Boundary terms in a cluster bound for the attractive Hubbard model on the chain of face-sharing octahedra at n = 11/9

Spin-½ electrons move on an infinite one-dimensional lattice with sites A, B and C in each cell. Each cell's bonds, with the far end's cell offset in brackets, are of two types:
  α (in triangles): A–B, A–C, B–C, with t = 1
  β (between triangles): A–B(1), A–C(1), B–A(1), B–C(1), C–A(1), C–B(1), with t = 0.5
Each site has six bonds.

  H = −Σ_bonds t T_ij + Σ_sites U d_i,

with T_ij = Σ_σ (c†_iσ c_jσ + h.c.), n_i = n_i↑ + n_i↓ and d_i = n_i↑ n_i↓. Here U = −3. There are n = 11/9 electrons per site, or 11/3 per cell, and e is the ground-state energy per site.

Take the cluster A0 B0 A1 B1 C1 C2, with sites numbered 1 to 6 in that order. Sites are named by position, so B1 is site B of cell 1. Which equalities between the means of equivalent operators raise its lower bound on e most, starting from equal weights?

Bounds are rounded outwards (lower ones down, upper ones up). Gaps and percentages come from the printed numbers.

Averaging a ground state over the lattice's symmetries keeps its energy and gives equivalent terms equal means. All sites are equivalent. So if a cluster operator h has the same total coefficient, for each type of term, as one cell of H − μ Σ n_i, then 3e − (11/3)μ = ⟨h⟩, which is at least the lowest level λ of h over all sectors of particle number and Sᶻ. Each bound has its own best μ, and a cluster's means refer to a mixture of the lowest states of h with the right density. The cluster has the bonds α 12 34 35 45, β 14 15 23 25 36 46. Equal weights give
  h = −0.75(T_12 + T_34 + T_35 + T_45) − 0.5(T_14 + T_15 + T_23 + T_25 + T_36 + T_46) − 1.5(d_1 + d_2 + d_3 + d_4 + d_5 + d_6) − μ[0.5(n_1 + n_2 + n_3 + n_4 + n_5 + n_6)],
and e ≥ −2.8670 at μ ≈ −1.03. The largest sector has 400 states. Some of the means that should agree are (uncertified)
  d_1 0.589, d_3 0.319, d_5 0.226, d_6 0.846;
  T_12 0.924, T_34 0.788, T_35 1.102;
  T_14 0.544, T_15 0.347, T_36 0.440;
  n_1 1.405, n_3 0.969, n_5 0.787, n_6 1.797.

Upper bounds come from trial states. Uncorrelated sites, filled at random so as to minimize just the on-site terms, have energy −11/6. A BCS state (on-site pair amplitudes up to 0.35) gives e ≤ −2.4373. Matrix-product states of bond dimension 16, 40 and 100 give e ≤ −2.4344, −2.4694 and −2.4793. A gap is the distance from a lower bound to −2.4793, relative to the energy −11/6 + 2.4793 ≈ 0.6460 gained over the uncorrelated sites.

If operators F and G are equivalent in the lattice, a multiple of F − G may be added to h, and the best one forces ⟨F⟩ = ⟨G⟩. Below, operators are averaged over the permutations generated by (1 2)(3 4). We write X_ij = Σ_σ (c†_iσ c_jσ + h.c.) n_i,−σ and R_kij = c†_k↑ c†_k↓ (c_i↓ c_j↑ + c_j↓ c_i↑) + h.c. For the five types of operator whose means disagree most, among simple ones on up to three orbitals, imposing just the most violated relation gives
  n_1 n_2 − n_3 n_5, with mean 1.284: e ≥ −2.8361;
  n_6 T_35 − n_3 T_12, with mean 1.051: e ≥ −2.8490;
  n_6 − n_5, with mean 1.010: e ≥ −2.8280;
  n_1 n_2 n_3 − n_1 n_3 n_5, with mean 0.869: e ≥ −2.8452;
  n_3 n_4 n_6 − n_1 n_4 n_5, with mean 0.828: e ≥ −2.8593.
Each step below makes such trials and keeps the best, reoptimizing all coefficients. An arrow is a translation, and ~ another symmetry.
step | F | G | their sites | ⟨F⟩, ⟨G⟩ before | both after | lower bound | its rise as a share of the starting gap
1 | n_6 | n_5 | C2 → C1 | 1.797, 0.787 | 1.215 | −2.8280 | 10%
2 | n_1 T_36 | n_6 T_15 | A0 A1 C2 ~ C2 A0 C1 | 1.213, 0.252 | 0.715 | −2.7892 | 10%
3 | n_1 n_2 n_3 | n_3 n_5 n_6 | A0 B0 A1 ~ A1 C1 C2 | 1.461, 0.857 | 1.130 | −2.7841 | 1.3%
4 | X_12 | X_34 | A0 B0 → A1 B1 | 0.588, 0.273 | 0.434 | −2.7706 | 3.5%
5 | n_1 T_34 | n_3 T_12 | A0 A1 B1 ~ A1 A0 B0 | 1.294, 0.952 | 1.104 | −2.7564 | 3.7%
6 | n_1 T_46 | n_6 T_14 | A0 B1 C2 ~ C2 A0 B1 | 0.852, 0.636 | 0.733 | −2.7533 | 0.8%
7 | n_5 T_12 | n_1 T_45 | C1 A0 B0 ~ A0 B1 C1 | 0.875, 0.576 | 0.676 | −2.7505 | 0.7%
8 | X_56 | X_13 | C1 C2 ~ A0 A1 | −0.332, −0.595 | −0.544 | −2.7444 | 1.6%
9 | R_314 | R_315 | A1 A0 B1 ~ A1 A0 C1 | −0.144, −0.278 | −0.197 | −2.7367 | 2.0%
10 | R_512 | R_145 | C1 A0 B0 ~ A0 B1 C1 | 0.151, −0.012 | 0.089 | −2.7303 | 1.7%
11 | n_5 T_36 | n_3 T_15 | C1 A1 C2 ~ A1 A0 C1 | 0.989, 0.846 | 0.933 | −2.7292 | 0.3%
12 | n_5 T_13 | n_3 T_56 | C1 A0 A1 ~ A1 C1 C2 | −1.040, −1.175 | −1.127 | −2.7268 | 0.6%

At step 2 the largest mismatch, 1.737 between n_1 n_2 n_5 and n_3 n_4 n_6, would have gained 0.0165, against 0.0388 for the one kept. Steps 2, 3, 4, 5, 6, 7, 8, 9, 10, 11 and 12 bring in operators that h did not contain. Rounded to three decimals, the final certificate, at μ = −0.913, adds to h
  0.406(n_6 − n_5) + 0.074(n_1 T_36 − n_6 T_15) + 0.092(n_1 n_2 n_3 − n_3 n_5 n_6) + 0.432(X_12 − X_34) + 0.167(n_1 T_34 − n_3 T_12) + 0.086(n_1 T_46 − n_6 T_14) + 0.146(n_5 T_12 − n_1 T_45) + 0.431(X_56 − X_13) + 0.38(R_314 − R_315) + 0.222(R_512 − R_145) + 0.075(n_5 T_36 − n_3 T_15) + 0.108(n_5 T_13 − n_3 T_56).
With 0, 1, 2, … electrons the lowest levels are about 0.00, −1.78, −4.05, −4.29, −4.833, −4.73, −4.833, −4.70, −4.833, −4.74, −4.832, −3.75, −3.52. The proved minimum gives e ≥ [−4.8333 − 0.913 × 11/3]/3 ≥ −2.7270. A separate certificate, not shown, has less rounded coefficients, and its own minimum over all particle numbers gives −2.7268.

Optimizing the weights of H's terms imposes 10 relations and gives −2.7230. Whole families, with S_i the spin at i, P_ij = c†_i↑ c†_i↓ c_j↓ c_j↑ + h.c., Y_ij = Σ_σ (c†_iσ c_jσ + h.c.)(n_i,−σ − n_j,−σ)² and S_ij = ½ c†_i σ c_j + h.c. (σ being the Pauli matrices), add to that:
family | more relations | lower bound | share of that gap closed
+ X_ij | 12 | −2.6890 | 14%
+ R_kij | 19 | −2.6964 | 11%
+ S_k·S_ij | 19 | −2.7054 | 7.2%
+ d_k S_i·S_j | 19 | −2.7075 | 6.4%
+ n_k S_i·S_j | 19 | −2.7083 | 6.0%
+ n_k T_ij | 19 | −2.7085 | 5.9%
+ d_k T_ij | 19 | −2.7096 | 5.5%
+ T_ij | 1 | −2.7130 | 4.1%
+ Y_ij | 5 | −2.7138 | 3.8%
+ n_i d_j | 12 | −2.7150 | 3.3%
+ S_i·S_j | 5 | −2.7160 | 2.9%
+ d_i d_j | 5 | −2.7167 | 2.6%
+ P_ij | 5 | −2.7203 | 1.1%
+ n_k n_i n_j | 6 | −2.7207 | 0.9%
+ n_i n_j | 5 | −2.7211 | 0.8%
+ the families on up to two orbitals together | 50 | −2.6755 | 19%
The first eight families' largest mismatches at the optimized weights are X_65 −0.395 against X_13 −0.594; R_123 −0.126 against R_315 −0.323; S_1·S_23 0.092 against S_5·S_36 0.056; d_3 S_5·S_6 −0.017 against d_3 S_2·S_4 −0.031; n_3 S_5·S_6 −0.042 against n_3 S_2·S_4 −0.073; n_3 T_56 −0.896 against n_3 T_24 −1.208; d_3 T_56 −0.349 against d_3 T_24 −0.489; T_56 −0.642 against T_13 −0.894.
The last row took 4 s from a warm start, and the twelve chosen relations reach 73% of its gain over their starting point.

The gap 0.1962 of the best bound splits among the terms of H by the difference of their uncertified means:
term | coefficient per site | mean in the bound | in the best trial state | part of the gap
d_i | −3 | 0.4783 | 0.4964 | −0.0543
T_ij on α bonds | −1 | 0.6228 | 0.6841 | −0.0613
T_ij on β bonds | −1 | 0.6177 | 0.3060 | 0.3117
These approximate parts add up to 0.1961.

Result: −2.6755 ≤ e ≤ −2.4793, a gap of 30%. The lower bound comes from adding the families on up to two orbitals together, by a separate certificate that is not shown. The best mean-field energy found, −2.4373, is too high by 0.0420 to 0.2382.